Glauber dynamics of the three-state Potts model on the anisotropic honeycomb lattice

Every site of the anisotropic honeycomb lattice (each site has 2 zigzag bonds and 1 vertical bond) has a colour a, b or c. A configuration's weight has a factor 5/3 per zigzag bond with equal colours and 3/5 per vertical bond with equal colours. At rate 1 each site is redrawn given the rest. Bound the generator's least nonzero decay rate Δ, for all large periodic systems whose sides are multiples of 6 cells.

All bounds and ranges are rounded outwards (lower limits down, upper ones up). The percentage width comes from the printed bounds.

Dobrushin's bound. A one-site difference between two coupled copies heals at rate 1. It spreads to a neighbour no faster than its influence, the total variation by which it changes that neighbour's law. So Δ ≥ 1 − Σ influence. Throughout, outside neighbours are treated as independent, even if shared or adjacent, which only adds cases. A site's law, as one neighbour (the partner) changes, with one row for each value of its odds, up to symmetry:
other neighbours | odds a:b:c without the partner | odds if the partner is a, b, c | influence (decimals rounded up)
zigzag bond:
zigzag a, vertical a | 1:1:1 | 5:3:3, 3:5:3, 3:3:5 | 2/11
zigzag a, vertical b | 25:9:15 | 125:27:45, 5:3:3, 25:9:25 | 0.2108
vertical bond:
zigzag ab | 5:5:3 | 3:5:3, 5:3:3, 25:25:9 | 2/11
zigzag aa | 25:9:9 | 5:3:3, 125:27:45, 125:45:27 | 390/2167
With the largest influences rounded up, 1 − (2·0.2108 + 1·2/11) gives Δ ≥ 0.396.

Pairs. Minus the generator is a sum H of projectors hₓ = 1 − (conditional average over site x), which commute unless adjacent, so H² ≥ H + Σ{h,h′} over bonds. Also {h,h′} ≥ −c(h + h′), with c the two sites' maximal correlation given the rest. The largest distinct values:
bond | their odds without each other | joint weights | c²
zigzag | 1:1:1, 25:9:15 | [[125,27,45], [75,45,45], [75,27,75]] | 0.0373
zigzag | 25:9:15, 25:9:15 | [[625,135,225], [135,81,81], [225,81,225]] | 0.0421
zigzag | 25:9:15, 25:15:9 | [[3125,1125,675], [675,675,243], [1125,675,675]] | 0.0374
zigzag | 25:9:15, 15:9:25 | [[125,45,125], [27,27,45], [45,27,125]] | 0.0410
vertical | 25:9:9, 25:9:9 | [[625,375,375], [375,81,135], [375,135,81]] | 0.0324
vertical | 25:9:9, 5:5:3 | [[375,625,375], [225,135,135], [225,225,81]] | 0.0306
vertical | 5:5:3, 5:5:3 | [[75,125,75], [125,75,75], [75,75,27]] | 4/121
vertical | 5:5:3, 5:3:5 | [[15,15,25], [25,9,25], [15,9,9]] | 0.0269
So c ≤ 0.2052 on zigzag bonds and 2/11 on vertical bonds. Then 1 − (2·0.2052 + 1·2/11) gives Δ ≥ 0.407.

Clusters. A semidefinite program shares the products in H² among the bonds and the connected sets of k sites, so that each set's Σb{h,h′} + Σah is ≥ 0 for every boundary. Then Δ ≥ 1 − Σa, summed over the sets that contain a site.
k | shapes | boundary cases | Δ ≥ (each a constant) | Δ ≥ (each a depends on the neighbours) | unknowns in the latter | seconds
2 | 2 | 49 | 0.407 | 0.435 | 39 | 0.06
3 | 2 | 259 | 0.435 | 0.455 | 149 | 4
Without the positive products of non-neighbours, k = 3 gives 0.452.

Upper bound. Δ ≤ ⟨H²⟩/⟨H⟩ for any test function. Take Σεₓuₓ, with u = 0, 1, −1 on a, b, c and ε changing sign across vertical bonds only. With dₓ = hₓuₓ, the ratio is 1 + 2Σ_bonds Re(ε*ε′)⟨dd′⟩/Σ_sites |ε|²⟨d²⟩. Each average lies between its extremes over all boundary conditions of a surrounding patch:
patch | ⟨d²⟩ | ⟨dd′⟩ zigzag | ⟨dd′⟩ vertical | Δ ≤
6 sites (0.01 s) | 0.554 to 0.674 | −0.125 to −0.089 | 0.073 to 0.101 | 0.628
10 sites (0.04 s) | 0.585 to 0.636 | −0.117 to −0.094 | 0.0801 to 0.0962 | 0.579
12 sites (0.2 s) | 0.59 to 0.628 | −0.113 to −0.097 | 0.0832 to 0.0938 | 0.559
Per cell, the last is 1 + (−4·0.097 − 2·0.0832)/(2·0.628). So 0.455 ≤ Δ ≤ 0.559, a width of 19% of the upper bound.